Stark shift of 2,5-dihydroselenophene at 100 kV/cm

Treat 2,5-dihydroselenophene (SMILES C1=CC[Se]C1) as a rigid rotor with principal axes a, b and c, ignoring nuclear spin. Its calculated dipole (B3LYP/def2-SVPD) is 1.66 D along the a axis. With no angular momentum about the field, a state is a function of the field's direction n = (x, y, z) in the frame (a, b, c). In GHz, with its rounded rotational constants, a coupling of 0.5034 per D·kV/cm and L = −i n×∇ on the unit sphere,

H = 6.22 L_x² + 3 L_y² + 2.08 L_z² − 83.6x.

Bound its lowest eigenvalue E, and how well 100 kV/cm orients the dipole. All claims are about this model, not about experiment.

Bounds, including derived ones and any figure marked "at least", are rounded outwards (lower ones down, upper ones up). Gaps and percentages come from the printed bounds.

The field term alone gives E ≥ −83.6. To use the kinetic energy, take Barta's bound E ≥ min Hψ/ψ with ψ = exp(k·n). The linear part of this local energy is (5.08k_x − 83.6)x, when k_y = k_z = 0, and the rest is −6.22(n×k)_x² − 3(n×k)_y² − 2.08(n×k)_z². Cancelling the linear part, with k ≈ (16.5, 0, 0), proves E ≥ −813, worse than before. The better choice k = (3.5, 0, 0) has

Hψ/ψ ≈ −65.82x − 25.48y² − 36.75z².

Add 36.76(x² + y² + z² − 1), which is zero, and complete the squares:

36.76(x − 0.8953)² + 11.28y² + 0.01z² − 66.223.

Done in exact fractions, this gives E ≥ −66.23.

From above, k = (4, 0, 0) has |⟨n⟩| = coth 2|k| − 1/(2|k|) = 0.8750002, with |k| = 4.000000, and energy (0.8750002/4.000000)(2.54·4² − 83.6·4). Hence E ≤ −64.260.

For a convergent ladder, keep the spherical harmonics up to J, and within the rest replace the field term by its minimum, −83.6. That lowers H and leaves only shell J + 1 coupled; higher shells lie above 2.08(J + 2)(J + 3) − 83.6. At J = 0 the coupled levels solve E = −83.6²/[3(−78.52 − E)], the rest of shell 1 lies at −75.30 and −74.38, and the bound is the least of all these.

J | lower | Ritz (upper) | gap/|E| | time
0 | −102 | 0 | 159% | 5 ms
1 | −94 | −45 | 76% | 6 ms
2 | −82 | −59 | 36% | 7 ms
3 | −68.9 | −63.2 | 8.9% | 6 ms
4 | −64.65 | −64.16 | 0.76% | 7 ms
5 | −64.339 | −64.307 | 0.050% | 8 ms
6 | −64.3230 | −64.3213 | 0.0026% | 10 ms
7 | −64.322301 | −64.322244 | 8.9×10⁻⁵% | 10 ms
8 | −64.322282 | −64.322279 | 4.7×10⁻⁶% | 20 ms

So the exponentials miss E by 3.0% from below and 0.097% from above, and the ladder passes them at J = 4 and J = 5. Second-order perturbation theory, −(83.6²/5.08)/3 = −459, is too low by at least 390. Harmonic libration about the field, with quanta 18.65 and 22.40, gives half their sum less 83.6, or −63.08, too high by at least 1.2.

E is concave in the field, and its slope against the relative field is −83.6⟨cos⟩, for the angle between dipole and field. At 99 and 101 kV/cm it is at least −63.58936 and −65.05573, against at most −64.32227 midway. So (−63.58936 + 64.32227)/0.01 ≤ 83.6⟨cos⟩ ≤ (−64.32227 + 65.05573)/0.01, and for 2,5-dihydroselenophene ⟨cos⟩ lies in [0.87668, 0.87735]. The next eigenvalue of this H, 5.08 above E without a field, lies in [−41.77503, −41.77498] by the last row's matrices, which is 22.5472 to 22.5474 above it.

Gaps and ratios use the printed bounds unless stated. Intermediate decimals and uncertified values are each rounded from full precision. The comparisons with E use the table's best bounds, which are tighter than the worked exponentials'.